Raising a 2-RDM bound without knowing the answer: 8 electrons in 7 orbitals of the molecule CCC#CN with its C3–C4–N angle at 105°

The molecule C₄H₇N (SMILES CCC#CN, with its heavy atoms numbered from the left), with its C3–C4–N angle set to 105°. Its heavy atoms lie in the xy plane. Bond lengths in Å: C2–C3 1.45; C3–C4 1.20. We keep 8 electrons in 7 atom-centred combinations of RHF/6-31G orbitals, and freeze the other 30. They are 1 = sp(C2→C3), 2 = sp(C3→C2), 3 = sp(N), 4 = pz(C3), 5 = pz(C4), 6 = p(C3), 7 = sp(C4).

H = Σ h_pq E_pq + ½ Σ (pq|rs)(E_pq E_rs − δ_qr E_ps), where E_pq = a_p†a_q + b_p†b_q, and a and b annihilate up and down electrons. Our bounds are for this finite model, defined by these rounded integrals, with h_pq = h_qp, (pq|rs) = (qp|rs) = (rs|pq) and all others zero. Repulsion integrals under 3 were replaced by their mean field. All energies are in millihartree.
h11 = −2383, h22 = −3156, h33 = −2696, h44 = −2971, h55 = −2752, h66 = −2979, h77 = −2730, h12 = −532, h13 = −2, h16 = −28, h17 = 14, h23 = 1, h26 = −61, h36 = −18, h37 = 95, h45 = −147, h67 = 102
(11|11) = 814, (11|22) = 519, (11|33) = 184, (11|44) = 383, (11|55) = 216, (11|66) = 387, (11|77) = 197, (22|22) = 846, (22|33) = 238, (22|44) = 634, (22|55) = 314, (22|66) = 632, (22|77) = 286, (33|33) = 717, (33|44) = 256, (33|55) = 318, (33|66) = 280, (33|77) = 281, (44|44) = 629, (44|55) = 354, (44|66) = 562, (44|77) = 315, (55|55) = 635, (55|66) = 351, (55|77) = 562, (66|66) = 627, (66|77) = 323, (77|77) = 671
(12|12) = 13, (14|14) = 3, (24|24) = 85, (26|26) = 82, (45|45) = 6, (46|46) = 33, (47|47) = 3, (57|57) = 57, (67|67) = 5
(11|12) = 4, (11|13) = −3, (11|17) = −5, (11|26) = 5, (11|27) = 3, (11|36) = −6, (11|45) = −9, (11|67) = 7, (22|12) = 17, (22|17) = −5, (22|23) = 4, (22|27) = 6, (22|36) = −15, (22|45) = −20, (22|67) = 11, (33|16) = 5, (33|23) = −5, (33|26) = 20, (33|27) = 5, (33|37) = −12, (33|45) = −4, (44|12) = 3, (44|17) = −5, (44|26) = 3, (44|27) = 4, (44|36) = −11, (44|37) = 3, (44|45) = −9, (44|67) = 3, (55|16) = 3, (55|27) = 5, (55|45) = −10, (55|67) = 8, (66|16) = 3, (66|17) = −5, (66|23) = 3, (66|26) = 15, (66|27) = 6, (66|36) = −12, (66|45) = −10, (77|26) = −5, (77|37) = 4, (77|45) = −14, (77|67) = 16
(14|24) = 5, (23|26) = −4, (24|25) = −10, (24|34) = −3, (24|46) = 7, (24|47) = −8, (24|57) = 5, (25|57) = −4, (26|27) = 6, (26|67) = −6, (47|57) = −6, (56|57) = −4

We want a good lower bound on the energy E of the lowest singlet, and will compare with a trial state only at the end. The variational 2-RDM (two-electron reduced density matrix) lower bound, or bootstrap, is a semidefinite program. Its unknowns are the one- and two-body moments (expectation values), and it minimizes ⟨H⟩ under conditions that the true state meets. The moments that it finds, the minimizer, need not be those of any state. They can be taken real, and averaged over spin rotations and the changes of orbitals' signs that leave H unchanged. We start with the sum rules ⟨N⟩ = 8, ⟨E_pq N⟩ = 8⟨E_pq⟩ and ⟨S²⟩ = 0, and with ⟨O†O⟩ ≥ 0 for every O that removes two electrons (the P condition), adds two (Q) or moves one (G). At each step we try further conditions, going on to larger ones, up to a limit, if none gains much. We shortlist them by their results, and from that list keep the cheapest that gains at least two thirds as much as the best.

For orbital 1, say, α1 = a1†a1, β1 = b1†b1, α1′ = 1 − α1, n1 = E11, m1 = 2 − n1, q1 = n1 − 1, and S1 is its spin. Numbers are computed in floating point unless they are called proved. Proved bounds are rounded outwards. Unproved energies and gains can be off by 1 in their last digit, as we round them so that they add up. Working uses the printed numbers, an expectation value given without working uses the unrounded moments, and a 0 may be a small number rounded.

Step 1. P, Q and G give −14057.791. We show a few of the moments, rounded, in units of 10⁻⁵.
moment | meaning | minimizer
q7 | excess electrons in sp(C4) | 39974
q6 | excess electrons in p(C3) | −39922
q4 | excess electrons in pz(C3) | 9549
q6q7 | excess electrons in p(C3) times excess electrons in sp(C4) | −45944
q1q2 | excess electrons in sp(C2→C3) times excess electrons in sp(C3→C2) | −41598
q4q5 | excess electrons in pz(C3) times excess electrons in pz(C4) | −38570
S4·S5 | spin correlation of pz(C3) and pz(C4) | −45443
S1·S2 | spin correlation of sp(C2→C3) and sp(C3→C2) | −43616
S6·S7 | spin correlation of p(C3) and sp(C4) | −39583
E21 | an electron from sp(C2→C3) to sp(C3→C2) | 97962
E54 | an electron from pz(C3) to pz(C4) | 92291
E76 | an electron from p(C3) to sp(C4) | −81415

Erdahl's T1 condition is ⟨O†O + OO†⟩ ≥ 0 for any sum O of products of three annihilators. The three-body terms cancel. T2 is like T1, but for products of a creator followed by two annihilators. The negative eigenvalues of the whole T1 matrix, over spin orbitals, add up to −17169 in those units, with most weight on products of the orbitals 126 (6%), 677 (5%), 457 (5%) and 477 (5%). Those of T2 add up to −81213, led by 6†47 (3%), 5†67 (3%), 7†56 (3%) and 6†45 (3%).

To find the numbered tests, we scan thousands of simple inequalities at the minimizer, and pick a few that it breaks, favouring short ones with a large estimated gain.

(1) X = α1 + β1 + α2 + β2 + α6 − 2 takes integer values, so X(X − 1) ≥ 0.
⟨½X(X − 1)⟩ = ⟨3 − 2 α1 − 2 β1 − 2 α2 − 2 β2 − 2 α6 + α1β1 + α1α2 + β1α2 + α1β2 + β1β2 + α1α6 + β1α6 + α2β2 + α2α6 + β2α6⟩ = 300000 − 2(47135) − 2(47135) − 2(52918) − 2(52918) − 2(30039) + 17946 + 88 + 29166 + 29166 + 88 + 13679 + 15142 + 23807 + 16268 + 14836 = −104, which is impossible.

(2) This tests the amplitude for moving two electrons from sp(C2→C3) and sp(C3→C2) to p(C3) with the T1 operators u = a1b1a2 and v = a1a6b6, writing (u,v) for ⟨u†v + vu†⟩.
(u,u) = ⟨α1β1α2 + α1′β1′α2′⟩ = ⟨1 − α1 − β1 − α2 + α1β1 + α1α2 + β1α2⟩ = 100000 − 47135 − 47135 − 52918 + 17946 + 88 + 29166 = 12
(v,v) = ⟨α1α6β6 + α1′α6′β6′⟩ = ⟨1 − α1 − α6 − β6 + α1α6 + α1β6 + α6β6⟩ = 100000 − 47135 − 30039 − 30039 + 13679 + 15142 + 3152 = 24760
(u,v) = ⟨−a6†b6†b1a2⟩ = 1445
For O = 20u − v, (O,O) = 400(12) + 24760 − 40(1445) = −28240, which is impossible.

Braces limit O to some orbitals. Three sets in braces give the orbitals for each of O's three factors. We can ask that a few orbitals have a positive reduced density matrix, with only the electron numbers and spins that the other orbitals can complete. Its higher moments are new unknowns, shared with any other condition on those orbitals.
A condition's cost is its number of Lagrange multipliers: one for an equation or inequality, and r(r + 1)/2 for each spin block with r rows, which makes 3724 for P, Q and G. Its least eigenvalue is that of its matrix at the current minimizer, in the moments' units, with a row for each distinct product of operators. Its gain is the rise in the bound when we add it and solve again. A density matrix has a row for each allowed state. Higher moments are chosen to make the least eigenvalue as large as possible, even where kept conditions share them.
To search for good orbitals for a type of condition, we estimate the gains of many choices, solve with up to three of the most promising, and list the best. Other candidates may just take the orbitals of a numbered test. In all we solve with 15 conditions, and list 7.
condition | cost | least eigenvalue | gain
(2) alone | 1 | – | 0.209
T1 on {1}{1,6}{2,6} | 16 | −165 | 0.644
(1) for every choice of orbitals | 105 | – | 0.121
density matrix of {1,2,6} | 105 | −25 | 1.252
T1 on {4,6,7}{5,6,7}{5,6,7} | 163 | −599 | 1.358
T1 on {1,2,6,7} | 220 | −394 | 1.691
T2 on {4,5}†{1,6,7}{1,2,6,7} | 543 | −705 | 1.337
We keep the density matrix of {1,2,6}, and the bound rises to −14056.539.

Step 2. The unit is now 10⁻⁴. From here on we mostly pick moments that have changed a lot, or that a test below depends on.
moment | meaning | last minimizer | minimizer
q1q2 | excess electrons in sp(C2→C3) times excess electrons in sp(C3→C2) | −4160 | −4188
S2·S4 | spin correlation of sp(C3→C2) and pz(C3) | 257 | 277
S2·S6 | spin correlation of sp(C3→C2) and p(C3) | 215 | 170
S2·S7 | spin correlation of sp(C3→C2) and sp(C4) | −217 | −181
E21 | an electron from sp(C2→C3) to sp(C3→C2) | 9796 | 9805

The negative eigenvalues of T1 add up to −1437, led by 477 (5%), 457 (5%), 566 (4%) and 126 (4%). Those of T2 add up to −6601, led by 6†47 (4%), 7†56 (3%), 5†47 (3%) and 5†67 (3%).

(3) This tests the amplitude for moving two electrons from sp(C2→C3) and pz(C3) to sp(C3→C2) and pz(C4) with the T1 operators u = a1a2b4, v = a1b2a4 and w = a2b2a5.
(u,u) = ⟨α1α2β4 + α1′α2′β4′⟩ = ⟨1 − α1 − α2 − β4 + α1α2 + α1β4 + α2β4⟩ = 4
(v,v) = ⟨α1β2α4 + α1′β2′α4′⟩ = ⟨1 − α1 − β2 − α4 + α1β2 + α1α4 + β2α4⟩ = 2710
(w,w) = ⟨α2β2α5 + α2′β2′α5′⟩ = ⟨1 − α2 − β2 − α5 + α2β2 + α2α5 + β2α5⟩ = 2156
(u,v) = ⟨−a2†b4†b2a4⟩ = 184
(u,w) = ⟨a5†b2†b4a1⟩ = 118
(v,w) = ⟨a2†a5†a4a1⟩ = 2310
For O = 20u − 4v + 3w, (O,O) = 400(4) + 16(2710) + 9(2156) − 160(184) + 120(118) − 24(2310) = −6356, which is impossible.

Doublet or quartet limits O to that spin.
We solve with 12 conditions, and list 7.
condition | cost | least eigenvalue | gain
T2 on {6,7}†{4,5}{6,7} | 172 | −48 | 0.672
T1 on {4,5,6,7} | 220 | −66 | 1.463
T1 on {1,2,6,7} | 220 | −24 | 0.792
quartet T2 on {4,5,6,7} | 300 | −66 | 1.437
density matrices of {1,2,4}, {4,5,7}, {4,6,7} and {5,6,7} | 420 | −4.3 | 2.008
density matrix of {4,5,6,7} | 902 | −2.5 | 2.339
density matrix of {1,2,4,5} | 902 | −0.98 | 1.647
We keep the density matrices of {1,2,4}, {4,5,7}, {4,6,7} and {5,6,7}, and the bound rises to −14054.531.

Step 3.
moment | meaning | last minimizer | minimizer
q2q6 | excess electrons in sp(C3→C2) times excess electrons in p(C3) | −338 | −390
S2·S4 | spin correlation of sp(C3→C2) and pz(C3) | 277 | 223
S2·S5 | spin correlation of sp(C3→C2) and pz(C4) | −279 | −229
E54 | an electron from pz(C3) to pz(C4) | 9229 | 9268
E21E72 | electrons from sp(C2→C3) to sp(C3→C2) and from sp(C3→C2) to sp(C4) | −386 | −538

The negative eigenvalues of T1 add up to −994, led by 126 (6%), 457 (5%), 125 (5%) and 467 (4%). Those of T2 add up to −4587, led by 6†47 (3%), 7†56 (3%), 5†47 (2%) and 6†67 (2%).

(4) This tests the amplitude for moving two electrons from pz(C3) and pz(C4) to sp(C2→C3) and p(C3) with the T1 operators u = a1a2a6, v = a2a4a5 and w = a2a6a7.
(u,u) = ⟨α1α2α6 + α1′α2′α6′⟩ = ⟨1 − α1 − α2 − α6 + α1α2 + α1α6 + α2α6⟩ = 0
(v,v) = ⟨α2α4α5 + α2′α4′α5′⟩ = ⟨1 − α2 − α4 − α5 + α2α4 + α2α5 + α4α5⟩ = 30
(w,w) = ⟨α2α6α7 + α2′α6′α7′⟩ = ⟨1 − α2 − α6 − α7 + α2α6 + α2α7 + α6α7⟩ = 36
(u,v) = ⟨−a1†a6†a5a4⟩ = −13
(u,w) = ⟨−a7†a1 + a7†a1α2 + a7†a1α6⟩ = 1
(v,w) = ⟨a6†a7†a5a4⟩ = 26
For O = 5u + 3v − 2w, (O,O) = 25(0) + 9(30) + 4(36) + 30(−13) − 20(1) − 12(26) = −308, which is impossible.

T2′ extends T2 by letting each of its two squares add its own single annihilators, on any of the same orbitals, to O.
We solve with 21 conditions, and list 9.
condition | cost | least eigenvalue | gain
(4) with any coefficients | 6 | −7.8 | 0.064
density matrix of {1,2,7} | 105 | −2.0 | 0.244
T2 on {2,6,7}†{4,5}{6,7} | 378 | −19 | 0.168
density matrices of {1,2,3}, {1,2,5}, {1,2,7} and {4,5,6} | 420 | −2.0 | 0.588
T1 on {5,7}{4,5,6}{1,5,6,7} | 423 | −29 | 0.561
T1 on {2,4,5,6,7} | 875 | −35 | 0.757
T1 on {1,2,4,5,6,7} | 2695 | −42 | 2.620
T2′ on {1,2,4,6} | 2928 | −19 | 1.127
T2 on {2,4,5,6,7}†{4,5,6}{5,6,7} | 2950 | −43 | 0.677
We keep T1 on {1,2,4,5,6,7}, and the bound rises to −14051.911.

Step 4.
moment | meaning | last minimizer | minimizer
S1·S7 | spin correlation of sp(C2→C3) and sp(C4) | 210 | 177
S4·S6 | spin correlation of pz(C3) and p(C3) | 381 | 339
S5·S6 | spin correlation of pz(C4) and p(C3) | −431 | −390
E21 | an electron from sp(C2→C3) to sp(C3→C2) | 9806 | 9823
E54 | an electron from pz(C3) to pz(C4) | 9268 | 9289

The negative eigenvalues of T1 add up to −83, led by 112 (6%), 122 (6%), 567 (5%) and 667 (5%). Those of T2 add up to −628, led by 5†45 (4%), 6†67 (3%), 7†67 (3%) and 4†45 (3%).

The Brillouin conditions are ⟨[H, E_pq]⟩ = 0, which holds in any eigenstate.
We solve with 11 conditions, and list 9.
condition | cost | least eigenvalue | gain
Brillouin conditions | 21 | – | 0.092
density matrix of {1,2,4,6} | 902 | −0.11 | 0.334
T1 on {4,5}{1,3,4,6,7}{1,4,5,6,7} | 1312 | −3.5 | 0.038
T2′ on {1,2,4,6} | 2928 | −6.3 | 0.213
T2 on {1,2,3,4,6,7}†{1,2,6}{1,2,7} | 4236 | −5.5 | 0.041
all of T1 | 6958 | −6.1 | 0.418
T2 on {1,2,4,7}†{2,4,6,7}{1,3,4,6,7} | 9346 | −4.8 | 0.042
T2′ on {2,4,5,6,7} | 10455 | −11 | 0.339
T2′ on {1,3,4,5,6,7}†{1,3,5,7}{1,4,5,6,7} | 23271 | −18 | 0.759
We keep T2′ on {1,3,4,5,6,7}†{1,3,5,7}{1,4,5,6,7}, and the bound rises to −14051.152.

Step 5.
moment | meaning | last minimizer | minimizer
m3 | holes in sp(N) | 37 | 29
S4·S7 | spin correlation of pz(C3) and sp(C4) | −394 | −405
S5·S6 | spin correlation of pz(C4) and p(C3) | −390 | −406
E21 | an electron from sp(C2→C3) to sp(C3→C2) | 9823 | 9825
E76 | an electron from p(C3) to sp(C4) | −8204 | −8213

The negative eigenvalues of T1 add up to −39, led by 112 (9%), 122 (9%), 126 (7%) and 127 (5%). Those of T2 add up to −281, led by 2†12 (5%), 1†12 (4%), 2†16 (3%) and 1†26 (2%).

condition | cost | least eigenvalue | gain
Brillouin conditions | 21 | – | 0.056
all of T1 | 6958 | −3.7 | 0.223
T2 on {1,2,3,4,5,6,7}†{1,2,4,5,6,7}{1,2,4,5,6,7} | 37443 | −7.4 | 0.511
We keep T2 on {1,2,3,4,5,6,7}†{1,2,4,5,6,7}{1,2,4,5,6,7}, and the bound rises to −14050.641.

We stop here, as the conditions' gains have become small next to their total so far.

How much is still missing? The bound has risen by 7.150, while the sum of T2's negative eigenvalues, in units of 10⁻⁴, has gone from −8121 to −39. But that sum can't see what T2 itself misses, so a small one doesn't mean a small gap. To know, we need an upper bound.
A configuration lists the number of electrons in each orbital. The upper bound comes from a trial state, here the lowest singlet eigenvector, at −14049.515. Its main configurations, with their weights rounded down, are 1121111 19.9%, 1121102 13.8%, 1122002 8.8%, 0221111 7.9%, 2021111 6.6%, 0221102 6.4%. So the gap was 8.276 and is now 1.126, with 86% of it closed.

These five additions cost 63934. Leaving out each addition in turn would lose 0.000, 0.003, 0.000, 0.225 and 0.511. So T1 on {1,2,4,5,6,7}, for one, could now be dropped. For comparison, P, Q and G would leave 2.094 with all of T1 at a cost of 6958, or 0.548 with all of T2′ at a cost of 74781.

For the conditions that we kept, the Lagrange multipliers write H as a constant plus terms with nonnegative expectation values (a sum-of-squares certificate, too long to print). Rounding them and the trial state, checking in exact arithmetic and rounding the result outwards proves −14050.641 ≤ E ≤ −14049.514.
Evaluating the certificate in the trial state shows where the remaining gap is, rounded so as to add up: 0.013 in P, 0.031 in Q, 0.357 in G, 0.040 in the density matrices of {1,2,4}, {4,5,7}, {4,6,7} and {5,6,7}, 0.003 in T1 on {1,2,4,5,6,7}, 0.283 in T2′ on {1,3,4,5,6,7}†{1,3,5,7}{1,4,5,6,7} and 0.399 in T2 on {1,2,3,4,5,6,7}†{1,2,4,5,6,7}{1,2,4,5,6,7}. The other condition has under 0.001.